How much do the electrons of Bk³⁺ repel?

The berkelium ion Bk³⁺ has 94 electrons and a fixed nucleus, with H = Σᵢ(−½∇ᵢ² − 97/rᵢ) + W (continuum, nonrelativistic, atomic units), where W sums 1/rᵢⱼ over 4371 pairs. Bound ⟨W⟩ and ⟨Σ1/rᵢ⟩ in an exact ground state, of energy E.

Bounds are rounded outwards (lower ones down, upper ones up). The gap and percentages come from the printed numbers.

The Hartree–Fock determinant [Rn] 5f⁸ ⁷F gives E ≤ −29098. So for any number t, a lower bound L on H + tW gives, in the ground state, t⟨W⟩ ≥ L − E ≥ L + 29098. Smearing the 94 electrons to Gaussians of width s lowers their repulsion, and their difference from a screening charge (charges q shaped like exp(−r²/a²)) has a positive Coulomb energy. Dropping that square gives Onsager's inequality W ≥ Σᵢu(rᵢ) − D, with u(r) = maxₛ[Σq erf(r/√(a² + s²))/r − 1/(√(2π)s)] and D = ΣΣqq′/√(π(a² + a′²)). That leaves independent electrons, whose lowest levels we add up. At t = 0, (q, a) = (3.8, 0.022), (15.4, 0.08), (38.5, 0.25), (34.8, 0.8) gives D ≤ 11158.50 (the unrounded sum of self-energies near 262, 1183, 2365, 604 and cross terms near 796, 658, 186, 2549, 752, 1804). At a few radii, with one term for each Gaussian and the smeared electron's self-energy last, adding the terms as rounded:

r | best s | u(r) | screened charge 97 − ru
0.01 | 0.011 | 165 + 214 + 174 + 49 − 36 = 566 | 91.3
0.03 | 0.016 | 112 + 204 + 173 + 49 − 25 = 513 | 81.6
0.1 | 0.035 | 38.0 + 137.8 + 163.5 + 48.8 − 11.4 = 376.7 | 59.3
0.3 | 0.082 | 12.7 + 51.3 + 114.6 + 46.7 − 4.9 = 220.4 | 30.9
1 | 0.29 | 3.80 + 15.40 + 38.49 + 31.44 − 1.38 = 87.75 | 9.3
3 | 1.2 | 1.27 + 5.13 + 12.83 + 11.56 − 0.33 = 30.46 | 5.6

Lower bounds on the filled levels of −½∇² − 97/r + u are 1s² −4153.86, 2s² −734.54, 2p⁶ −713.81, 3s² −191.52, 3p⁶ −180.85, 3d¹⁰ −160.42, 4s² −51.34, 4p⁶ −46.24, 4d¹⁰ −36.56, 4f¹⁴ −23.11, 5s² −12.69, 5p⁶ −10.59, 5d¹⁰ −6.83, 6s² −3.12, 6p⁶ −2.53, 5f⁸ −2.37, so E ≥ −18398.86 − 11158.50 ≥ −29558. That gap, 460 or 1.6% of the upper bound's size, gets divided by t, so t can't be small, while a large t distorts the atom.

The ground state's kinetic energy is |E| (virial theorem), so rescaling it gives the sharper 2|E| − t⟨W⟩ ≤ 2√(|E||L|). As |E| − √(|E||L|) grows with |E| here, 29098 may stand for |E|. The table shows both versions.

t | L | ⟨W⟩, plain | ⟨W⟩, rescaled
−1 | −44035 | ≤ 14937 | ≤ 13396
−0.7 | −38947 | ≤ 14070 | ≤ 13047
−0.5 | −35893 | ≤ 13590 | ≤ 12878
−0.3 | −33122 | ≤ 13414 | ≤ 12980
−0.2 | −31853 | ≤ 13775 | ≤ 13464
−0.15 | −31248 | ≤ 14334 | ≤ 14078
−0.07 | −30322 | ≤ 17486 | ≤ 17306
0.07 | −28847 | ≥ 3585 | ≥ 3593
0.15 | −28101 | ≥ 6646 | ≥ 6704
0.2 | −27665 | ≥ 7165 | ≥ 7255
0.3 | −26859 | ≥ 7463 | ≥ 7612
0.5 | −25485 | ≥ 7226 | ≥ 7465
0.7 | −24407 | ≥ 6701 | ≥ 6995

At t = −0.5, with u and D multiplied by 0.5, (q, a) = (2.3, 0.017), (9.7, 0.054), (31.1, 0.15), (50.8, 0.38) gives 0.5D ≤ 7687.19 (the unrounded sum of self-energies near 62.1, 348, 1286, 1355 and cross terms near 222, 267, 173, 1068, 724, 2182) and, per electron, the lower bounds 1s² −4381.56, 2s² −912.39, 2p⁶ −900.82, 3s² −321.52, 3p⁶ −314.91, 3d¹⁰ −302.28, 4s² −145.25, 4p⁶ −141.54, 4d¹⁰ −134.43, 4f¹⁴ −124.43, 5s² −79.23, 5p⁶ −77.19, 5d¹⁰ −73.33, 5f¹⁴ −68.04, 5g² −61.83, so H + tW ≥ −28205.30 − 7687.19 ≥ −35893. Hence ⟨W⟩ ≤ 2(29098 − √(29098 × 35893))/(−0.5) ≤ 12878.

At t = 0.3, with u and D multiplied by 1.3, (q, a) = (4.4, 0.024), (16.5, 0.091), (36.8, 0.3), (18.4, 1.1) gives 1.3D ≤ 10615.26 (the unrounded sum of self-energies near 418, 1552, 2341, 160 and cross terms near 1132, 789, 108, 2841, 403, 871) and, per electron, the lower bounds 1s² −4069.21, 2s² −676.21, 2p⁶ −650.81, 3s² −156.16, 3p⁶ −143.84, 3d¹⁰ −120.42, 4s² −31.84, 4p⁶ −26.56, 4d¹⁰ −16.79, 5s² −4.26, 4f¹⁴ −3.78, 5p⁶ −2.57, 26 at the edge of the continuum −0.01, so H + tW ≥ −16243.32 − 10615.26 ≥ −26859. Hence ⟨W⟩ ≥ 2(29098 − √(29098 × 26859))/0.3 ≥ 7612.

So 7612 ≤ ⟨W⟩ ≤ 12878, around the determinant's 10763. The width is 49% of that value and 11 times the energy gap, and rescaling removed 12% of the plain interval. The virial theorem also gives 97⟨Σ1/rᵢ⟩ = ⟨W⟩ + 2|E|, so ⟨Σ1/rᵢ⟩ is between (7612 + 58196)/97 ≥ 678 and (12878 + 59116)/97 ≤ 743. The determinant has 2 × 96.4 + 2 × 22.9 + 6 × 23.0 + 2 × 9.1 + 6 × 9.0 + 10 × 9.0 + 2 × 4.2 + 6 × 4.1 + 10 × 3.9 + 14 × 3.7 + 2 × 2.0 + 6 × 1.9 + 10 × 1.7 + 8 × 1.2 + 2 × 0.8 + 6 × 0.7 ≈ 710, subshell by subshell. The ratio of repulsion to nuclear attraction, ⟨W⟩/(⟨W⟩ + 2|E|), lies between 0.114 and 0.182.